An angle-dependent inverse-square term in two dimensions

(a) In polar coordinates in two dimensions, let K = −∇² + r² + V(θ)/r² with V = 2 − (1/10) cos 2θ (ħ²/2m = 1). Decide whether K is bounded below, and if so enclose its lowest energy E₀.
(b) As in (a), with V = 2 − (1/2) cos 2θ.
(c) As in (a), with V = 2 − 2 cos 2θ.

Bounds are rounded outwards (lower ones down, upper ones up). Gaps and percentages come from the rounded numbers as printed.

(a) Let Λ be the lowest level of the angular operator H = −d²/dθ² + V. The radial problem has Λ/r², so by Hardy's inequality K is bounded below if Λ > 0, and not if Λ < 0. The ground state of H has no node, so work among states even in θ. With c = cos θ ∈ [−1, 1], V = 21/10 − c²/5.

For real W(θ), integrating ‖ψ′ + Wψ‖² by parts gives H = A†A + U, with A = d/dθ + W and U = V + W′ − W². As A†A ≥ 0, Λ ≥ inf U, and a number lies under U if the difference can be written with no negative term. With W = ac sin θ, U = a²c⁴ + (−a² + 2a − 1/5)c² + 21/10 − a, and inf U is largest near a = 0.0998. For W = (c/10) sin θ,
  W′ = c²/5 − 1/10 and W² = c²/100 − c⁴/100
  U = c⁴/100 − c²/100 + 2
  U − 799/400 = c⁴/100 − c²/100 + 1/400 = (1/100)(c² − 1/2)² ≥ 0
so Λ ≥ 799/400 = 1.9975.

Take ψ = 1 + c²/20, so that ψ′ = −(c/10) sin θ. Averaging over the normalized measure, ⟨cⁿ⁺²⟩/⟨cⁿ⟩ = (n + 1)/(n + 2) and odd moments vanish, so ⟨c²⟩ = 1/2, ⟨c⁴⟩ = 3/8 and ⟨c⁶⟩ = 5/16. Then
  norm = ⟨c⁴/400 + c²/10 + 1⟩ = 3/3200 + 1/20 + 1 = 3363/3200
  kinetic = ⟨−c⁴/100 + c²/100⟩ = −3/800 + 1/200 = 1/800
  potential = ⟨−c⁶/2000 − 59c⁴/4000 + c²/100 + 21/10⟩ = −1/6400 − 177/32000 + 1/200 + 21/10 = 33589/16000
and Λ ≤ (1/800 + 33589/16000)/(3363/3200) = 11203/5605 < 1.99876.

So K is bounded below. Its Friedrichs extension has E₀ = 2(1 + √Λ), which increases with Λ: E₀ ≥ 2(1 + √(799/400)) = 2 + √799/10 > 4.82665 and E₀ ≤ 2(1 + √(11203/5605)) < 4.82755.

So 4.82665 ≤ E₀ ≤ 4.82755, a gap of 0.019% of E₀ itself. Numerically (uncertified) E₀ ≈ 4.827543. On the same scale the lower bound misses it by 0.018%, and the upper by 0.00015%.

(b) With c = cos θ ∈ [−1, 1], V = 5/2 − c².

With W = ac sin θ, U = a²c⁴ + (−a² + 2a − 1)c² + 5/2 − a, and inf U is largest near a = 0.475. For W = (c/2) sin θ,
  W′ = c² − 1/2 and W² = c²/4 − c⁴/4
  U = c⁴/4 − c²/4 + 2
  U − 31/16 = c⁴/4 − c²/4 + 1/16 = (1/4)(c² − 1/2)² ≥ 0
so Λ ≥ 31/16 = 1.9375.

Take ψ = 1 + c²/4, so that ψ′ = −(c/2) sin θ. Averaging over the normalized measure, ⟨cⁿ⁺²⟩/⟨cⁿ⟩ = (n + 1)/(n + 2) and odd moments vanish, so ⟨c²⟩ = 1/2, ⟨c⁴⟩ = 3/8 and ⟨c⁶⟩ = 5/16. Then
  norm = ⟨c⁴/16 + c²/2 + 1⟩ = 3/128 + 1/4 + 1 = 163/128
  kinetic = ⟨−c⁴/4 + c²/4⟩ = −3/32 + 1/8 = 1/32
  potential = ⟨−c⁶/16 − 11c⁴/32 + c²/4 + 5/2⟩ = −5/256 − 33/256 + 1/8 + 5/2 = 317/128
and Λ ≤ (1/32 + 317/128)/(163/128) = 321/163 < 1.96933.

So K is bounded below. Its Friedrichs extension has E₀ = 2(1 + √Λ), which increases with Λ: E₀ ≥ 2(1 + √(31/16)) = 2 + √31/2 > 4.78388 and E₀ ≤ 2(1 + √(321/163)) = 2 + 2√52323/163 < 4.80666.

So 4.78388 ≤ E₀ ≤ 4.80666, a gap of 0.47% of E₀ itself. Numerically (uncertified) E₀ ≈ 4.806393. On the same scale the lower bound misses it by 0.47%, and the upper by 0.0056%.

(c) With c = cos θ ∈ [−1, 1], V = 4 − 4c².

With W = (bc³ + ac) sin θ, U = b²c⁸ + (2ab − b²)c⁶ + (a² − 2ab + 4b)c⁴ + (−a² + 2a − 3b − 4)c² + 4 − a, and inf U is largest near a = 2.06 and b = −0.563. For W = (2c − c³/2) sin θ,
  W′ = −2c⁴ + 11c²/2 − 2 and W² = −c⁸/4 + 9c⁶/4 − 6c⁴ + 4c²
  U = c⁸/4 − 9c⁶/4 + 4c⁴ − 5c²/2 + 2
  U − 59/40 = c⁸/4 − 9c⁶/4 + 4c⁴ − 5c²/2 + 21/40 = (c² − 1/2)²[(1 − c²)(7/4 − c²/4) + 1/12] + (5/48)(c² − 4/5)² ≥ 0
so Λ ≥ 59/40 = 1.475.

Take ψ = 1 + 3c²/2, so that ψ′ = −3c sin θ. Averaging over the normalized measure, ⟨cⁿ⁺²⟩/⟨cⁿ⟩ = (n + 1)/(n + 2) and odd moments vanish, so ⟨c²⟩ = 1/2, ⟨c⁴⟩ = 3/8 and ⟨c⁶⟩ = 5/16. Then
  norm = ⟨9c⁴/4 + 3c² + 1⟩ = 27/32 + 3/2 + 1 = 107/32
  kinetic = ⟨−9c⁴ + 9c²⟩ = −27/8 + 9/2 = 9/8
  potential = ⟨−9c⁶ − 3c⁴ + 8c² + 4⟩ = −45/16 − 9/8 + 4 + 4 = 65/16
and Λ ≤ (9/8 + 65/16)/(107/32) = 166/107 < 1.5515.

So K is bounded below. Its Friedrichs extension has E₀ = 2(1 + √Λ), which increases with Λ: E₀ ≥ 2(1 + √(59/40)) = 2 + √590/10 > 4.4289 and E₀ ≤ 2(1 + √(166/107)) = 2 + 2√17762/107 < 4.4912.

So 4.4289 ≤ E₀ ≤ 4.4912, a gap of 1.4% of E₀ itself. Numerically (uncertified) E₀ ≈ 4.48585. On the same scale the lower bound misses it by 1.3%, and the upper by 0.12%.